Bazley's bounds for two particles on a sphere, with Rydberg-dressed repulsion

Two spin-½ fermions on the surface of a sphere in ℝ³ have H = −½(∇₁² + ∇₂²) + V, with V = 5/(1 + r⁶) along the chord r, for unit radius. E is the lowest level of symmetry ³Pᵉ, whose states are functions of r times x₁y₂ − x₂y₁.

Bounds are rounded outwards (lower ones down, upper ones up). Gaps come from the printed numbers.

Write the state as f(r) times the free state with orbital momenta 1 and 1. On f, H = 2 + K + V, and means ⟨…⟩ have the weight r³(4 − r²) on [0, 2]. Here Krᵏ = ¼k(k + 6) rᵏ − k(k + 2) rᵏ⁻², so Kr² = −8 + 4r². ⟨Krᵏ⟩ = 0 gives ⟨r²⟩ = 2, ⟨r⁴⟩ = 24/5, ⟨r⁶⟩ = 64/5, ⟨r⁸⟩ = 256/7 and ⟨r¹⁰⟩ = 768/7.

K has eigenfunctions f₀ = 1 and f₁ = 1 − (1/2)r², at 0 and 4, and ⟨f₁²⟩ = ⟨1 − r² + (1/4)r⁴⟩ = 1 − 2 + 6/5 = 1/5. If P projects on the first n, Schwarz's inequality gives Bazley's V ≥ P(PV⁻¹P)⁻¹P. K plus this smaller operator is an n × n matrix with all other levels untouched, so its levels are lower bounds. V⁻¹ = (1 + r⁶)/5 needs
⟨f₀|1 + r⁶|f₀⟩ = ⟨1 + r⁶⟩ = 1 + 64/5 = 69/5
⟨f₀|1 + r⁶|f₁⟩ = ⟨1 − (1/2)r² + r⁶ − (1/2)r⁸⟩ = 1 − 1 + 64/5 − 128/7 = −192/35
⟨f₁|1 + r⁶|f₁⟩ = ⟨1 − r² + (1/4)r⁴ + r⁶ − r⁸ + (1/4)r¹⁰⟩ = 27/7.
Normalized, V⁻¹ ≈ [[2.760, −2.453], [−2.453, 3.857]], which is inverted before rounding.
n = 1 gives the level 5/(69/5) ≈ 0.362 < 4, so E − 2 ≥ 0.362.
For n = 2, inverting and adding K gives [[0.8336, 0.5302], [0.5302, 4.5965]], with lowest eigenvalue 2.71505 − √(1.88145² + 0.5302²) ≈ 0.760 < 10, so E − 2 ≥ 0.760.

Rayleigh–Ritz in the same functions gives upper bounds. Here are the bounds on E − 2, with gaps relative to V's shift of this level, about 0.880.
n | lower | upper | gap
1 | 0.362 | 1.149 | 89%
2 | 0.760 | 0.889 | 15%
4 | 0.8742 | 0.8805 | 0.72%
8 | 0.879875 | 0.879975 | 0.011%
16 | 0.879972188 | 0.879972208 | 2.3×10⁻⁶%
32 | 0.87997220742 | 0.87997220743 | 1.1×10⁻⁹%
Altogether 2.87997220742 ≤ E ≤ 2.87997220743.